The lowest Fᵉ level of three bosons on a centre of charge 6, by projecting the repulsion

Three identical spinless bosons of unit mass and charge −1 move around a fixed charge Z = 6. In the continuum and in atomic units, H = Σᵢ(pᵢ²/2 − 6/rᵢ) + Σᵢ<ⱼ 1/rᵢⱼ. The sector Fᵉ has L = 3 and even parity, with multiplets at E₁ ≤ E₂ ≤ …. Enclose E₁.

Bounds and ranges are rounded outwards (lower ends down, upper ends up), with the blocks' levels rounded down. The shares kept and each step's gap come from the printed numbers.

Without repulsion the orbitals lie at −18/n², and Fᵉ begins with 1s2p4f at −23.625; 1s2p5f at −23.22. So E₁ ≥ −23.625. As Z → ∞ the lowest level becomes 1s2p4f. The hydrogenic Slater integrals of 1s2p4f, in units of Z, are F⁰ = 59/243, G¹ = 112/2187 for 1s2p; F⁰ = 122069/1953125, G³ = 704/48828125 for 1s4f; F⁰ = 14713/236196, F² = 4085/413343, G² = 4784/1594323, G⁴ = 1040/531441 for 2p4f.

For a projector P on pair functions, Cauchy–Schwarz gives 1/r₁₂ ≥ P(P r₁₂ P)⁻¹P (Bazley). With a single function this replaces ⟨1/r₁₂⟩ by 1/⟨r₁₂⟩. At Z = 6 the three pairs of 1s2p4f Fᵉ are:
pair | number | ⟨1/r₁₂⟩ | ⟨r₁₂⟩ | share kept
1s2p P° | 1 | F⁰ + G¹/3 = 1.559 | 0.8514 | 75%
1s4f F° | 1 | F⁰ + G³/7 = 0.3750 | 3.010 | 89%
2p4f Fᵉ | 1 | F⁰ − F²/5 − 3G²/35 + G⁴/21 = 0.3609 | 3.123 | 89%
Summed over pairs, that keeps 1.83 of a repulsion of 2.29.

Let P cover all pairs from 1s, 2p, 4f, so that a boson outside this set feels no repulsion. Lower all omitted orbitals of each l to the first of them, written for instance ≥5f (Fox). This comparison Hamiltonian splits into blocks. The inner block, with all three in the set, has one state, at −21.799. The others have infinitely degenerate levels. Here are the lowest few, one for each symmetry of the core, which is named by its largest component:
1s2p P° + ≥5f: −21.326 − 18/25 ≥ −22.046
1s + ≥3d, ≥3d: −18.000 − 18/9 − 18/9 ≥ −22.000
1s4f F° + ≥3p: −18.793 − 18/9 ≥ −20.793
The first undercuts −21.799, so E₁ ≥ −22.046.

Next we add hydrogenic shells or compact orbitals r^(l+j) exp(−4.8r), j = 0, 1, …, whose one-boson levels are also replaced by lower bounds. Compact (1,1) means one s and one p in all. At each step E₁ lies above the lesser of the two block columns, and below full CI in the same orbitals, all verified in interval arithmetic. Gaps are relative to 2.026, the best CI energy's rise above −23.625, and times leave out the integrals and the other moves.
step | added | states | inner block's lowest level | lowest other block | CI | gap | seconds | other moves tried, and their gaps
1 | 1s, 2p, 4f | 1 | −21.799 | P° + ≥5f at −22.046 | −21.329 | 35% | 0.08 | –
2 | 3d, 5f–6f | 38 | −21.832 | P° + ≥7f at −21.691 | −21.444 | 19% | 0.04 | compact (1,1): 28%
3 | compact (1,1) | 62 | −21.718 | P° + ≥7f at −21.575 | −21.542 | 8.7% | 0.05 | 3p, 7f: 12%
4 | compact (2,2,1) | 159 | −21.642 | P° + ≥7f at −21.499 | −21.584 | 2.9% | 0.07 | 3p, 7f: 5.7%
5 | compact (3,3,2,1) | 425 | −21.628 | P° + ≥7f at −21.485 | −21.594 | 1.7% | 0.1 | 3p, 7f: 2.2%
6 | compact (5,4,3,2) | 930 | −21.621 | P° + ≥7f at −21.478 | −21.598 | 1.1% | 0.2 | 3p, 7f: 1.5%
7 | compact (7,6,5,4,3) | 4283 | −21.613 | P° + ≥7f at −21.472 | −21.599 | 0.69% | 0.5 | 3p, 7f: 1.1%
8 | 3p, 7f | 5356 | −21.613 | P° + ≥8f at −21.386 | −21.599 | 0.69% | 0.8 | –
Step 2 moves the limiting block's ≥5f to ≥7f, worth 18(1/25 − 1/49) = 0.353, and the bound, now set by the inner block, gains 0.214. Thus −21.613 ≤ E₁ ≤ −21.599, from step 8.

These diagnostics are uncertified, and use unrounded values. The last CI state's repulsion of 1.76 comes mainly from the pair symmetries below. The fourth column is the share that the projection misses in each step's own CI state. The last is how far the lowest inner level, whichever state that then is, falls if this symmetry's repulsion is dropped.
symmetry | pairs | repulsion | missed at steps 1–8 | fall
P° | 1.00 | 1.26 | 25%, 24%, 5.6%, 2.7%, 1.7%, 1.3%, 0.83%, 0.83% | 1.39
F° | 1.00 | 0.255 | 11%, 0.49%, 0.47%, 0.47%, 0.27%, 0.20%, 0.074%, 0.073% | 0.288
Fᵉ | 1.00 | 0.248 | 11%, 1.5%, 1.6%, 1.6%, 1.5%, 1.4%, 0.76%, 0.76% | 0.273
In all 0.012 is missed, 83% of it in P° pairs, against a last gap of 0.014. Traces aside, the CI state (in brackets, the inner block's) has 1.000 (1.000) s, 1.000 (1.000) p and 1.000 (1.000) f bosons, and in unscreened orbitals it includes 68% (69%) 1s2p4f, 27% (27%) 1s2p5f, 2.7% (2.6%) 1s3p4f and 0.97% (0.92%) 1s3p5f.

A core with L = 0 and even parity can't couple with a free boson to Fᵉ. The Fᵉ continuum starts at the lowest P° level of two bosons, which a separate calculation puts in [−21.094, −21.093]. So E₁ is bound by 0.505 to 0.520. With the inner block's next level in place of its lowest, the lower bound on E₂ first clears −21.599 at step 3, with −21.575, and reaches −21.429 at step 8, which proves E₂ − E₁ ≥ 0.170.

Beyond first order, Δ = E₁ + (21/32)Z² − 0.38252Z lies in [−0.284, −0.269]. Projection and CI at other charges give:
Z = 4 (1s, 2p–3p, 3d, 4f–8f + 25 compact): E₁ in [−9.2438, −9.2378], Δ in [−0.2739, −0.2678]
Z = 10 (1s, 2p–5p, 4f–7f + 25 compact): E₁ in [−62.102, −62.070], Δ in [−0.303, −0.270]